Is there a gap in a qutrit chain with the moves 01 ↔ 10, 02 ↔ 11 and 21 ↔ 22?

Each site of an infinite chain has the states |0⟩, |1⟩, |2⟩, and H = Σhᵢ, where hᵢ acts on 2 consecutive sites as P₁ + P₂ + P₃ + P₄, with orthogonal projectors on
P₁: |01⟩ − 2|10⟩
P₂: |02⟩ − 2|11⟩
P₃: 2|21⟩ − |22⟩
P₄: the span of |12⟩, |20⟩
Bound Δ, the infimum of the positive spectrum over all finite defects and domain walls between zero-energy states.

All bounds are rounded outwards (lower ones down, upper ones up). The percentage width comes from the printed bounds, as does the percentage after “at least”, which is rounded down.

Up to period 3, the repeating pattern on which no term acts is 0.

Upper bounds. H maps a finite defect in such patterns only to other shapes and positions of it, and any positive level among these is at least Δ (z is the Bloch phase per step, tried at ±1). A search of hundreds of defects for low levels gave this example:
- …000 1 000… only hops, in steps of 1. On it 5H = 5 − 2z − 2z⁻¹. At z = 1 this is 1/5.

On 3 sites, h₁+h₂ splits the strings on which it acts into connected classes:
001 010 100: [[1,−2,0], [−2,5,−2], [0,−2,4]]/5, eigenvalues 0, 3/5, 7/5
002 011 020 101 110: [[1,−2,0,0,0], [−2,5,0,−2,0], [0,0,6,0,−2], [0,−2,0,5,−2], [0,0,−2,−2,8]]/5, characteristic polynomial (x − 1)(625x⁴ − 2500x³ + 3025x² − 1050x + 4), eigenvalues 0.00385, 0.591, 1, 1.41, …
012 021 022 102 111 112: [[6,0,0,−2,0,0], [0,5,−2,0,−2,0], [0,−2,2,0,0,−2], [−2,0,0,5,−2,0], [0,−2,0,−2,8,0], [0,0,−2,0,0,9]]/5, characteristic polynomial (x − 1)(x − 2)(625x⁴ − 2500x³ + 3125x² − 1250x + 96), eigenvalues 0.0997, 0.565, 1, 1.44, …
120: 2
121 122: [[9,−2], [−2,6]]/5, eigenvalues 1, 2
200: 1
201 210 220: [[6,−2,0], [−2,8,−2], [0,−2,6]]/5, eigenvalues 4/5, 6/5, 2
202 211 212 221 222: [[6,−2,0,0,0], [−2,8,0,−2,0], [0,0,9,0,−2], [0,−2,0,5,−2], [0,0,−2,−2,2]]/5, characteristic polynomial (x − 2)(625x⁴ − 2500x³ + 3225x² − 1450x + 116), eigenvalues 0.101, 0.822, 1.18, 1.90, …

A short certificate, checked exactly, is M = 0.85{h₁,h₂} + 0.15{h₂,h₃} + {h₁,h₃} + ΣᵢΣ_P aᵢ(P) Pᵢ ≥ 0, where h = ΣP:
projector | a₁, a₂, a₃ | 1 − Σa
P₁ | 0.42, 0.32, 0.09 | 0.17
P₂ | 0.35, 0.27, 0.21 | 0.17
P₃ | 0.36, 0.48, −0.01 | 0.17
P₄ | 0.01, 0.5, 0.32 | 0.17
The anticommutators have total weight 1 at each distance up to 2, as in H², and farther terms commute and have products ≥ 0. So the translates of M add up to at most H² − 0.17H, and Δ ≥ 0.17.

Lower bounds. Let εₘ be the least nonzero level of m consecutive terms with open ends. Terms more than 1 apart commute, so their products are ≥ 0, and ‖h‖ ≤ 1. Squaring the block and adding its translates, as Knabe did, then gives Δ ≥ (mεₘ − 1)/(m − 1), which no length below makes positive. More flexibly, a semidefinite program makes Σᵢⱼhᵢhⱼ/(m − |i − j|) − γΣhᵢ/m + Y⊗1 − 1⊗Y ≥ 0 on the block, where Y acts on the excited states of m − 1 terms, within each class of strings that they connect. Over all translates Y cancels and only distant products are missing, so H² ≥ γH and Δ ≥ γ.
m | largest matrix | εₘ ≥ | in the class of | unknowns in Y | γ | seconds
2 | 6 | 0.00385 | 002 | 5 | fails (≈ −0.71) | 0.03
3 | 31 | 0.00409 | 0002 | 65 | 0.199999 | 0.08
4 | 115 | 0.00410 | 00002 | – | not run | 0.02
5 | 378 | 0.00410 | 000002 | – | not run | 0.1

What mattered at m = 3. Each version of that inequality is limited by a worst block state (uncertified), whose products at distance 0, 1, … add up to about the best γ, in units of its energy. With Y = 0 it has 2, 51, 47% of its energy on successive terms, whereas Y forces equal shares.
version | % of its energy in the leading parts of h | products by distance | γ
Y = 0 | P₁: 48, P₂: 43, P₄: 9 | 1.000, −1.504, 0.041 | none
no products beyond distance 1 | P₁: 100 | 1.000, −0.800 | 0.199999
full | P₁: 100 | 1.000, −0.800, ≈0 | 0.199999

So 0.199999 ≤ Δ ≤ 1/5, a width of under 0.001% of the upper bound. The level ε₅ ≤ 0.00411, with ≈0, <1, 3, 52, 45% of its energy on successive terms, lies at least 97% below Δ: the ends put it inside the bulk gap.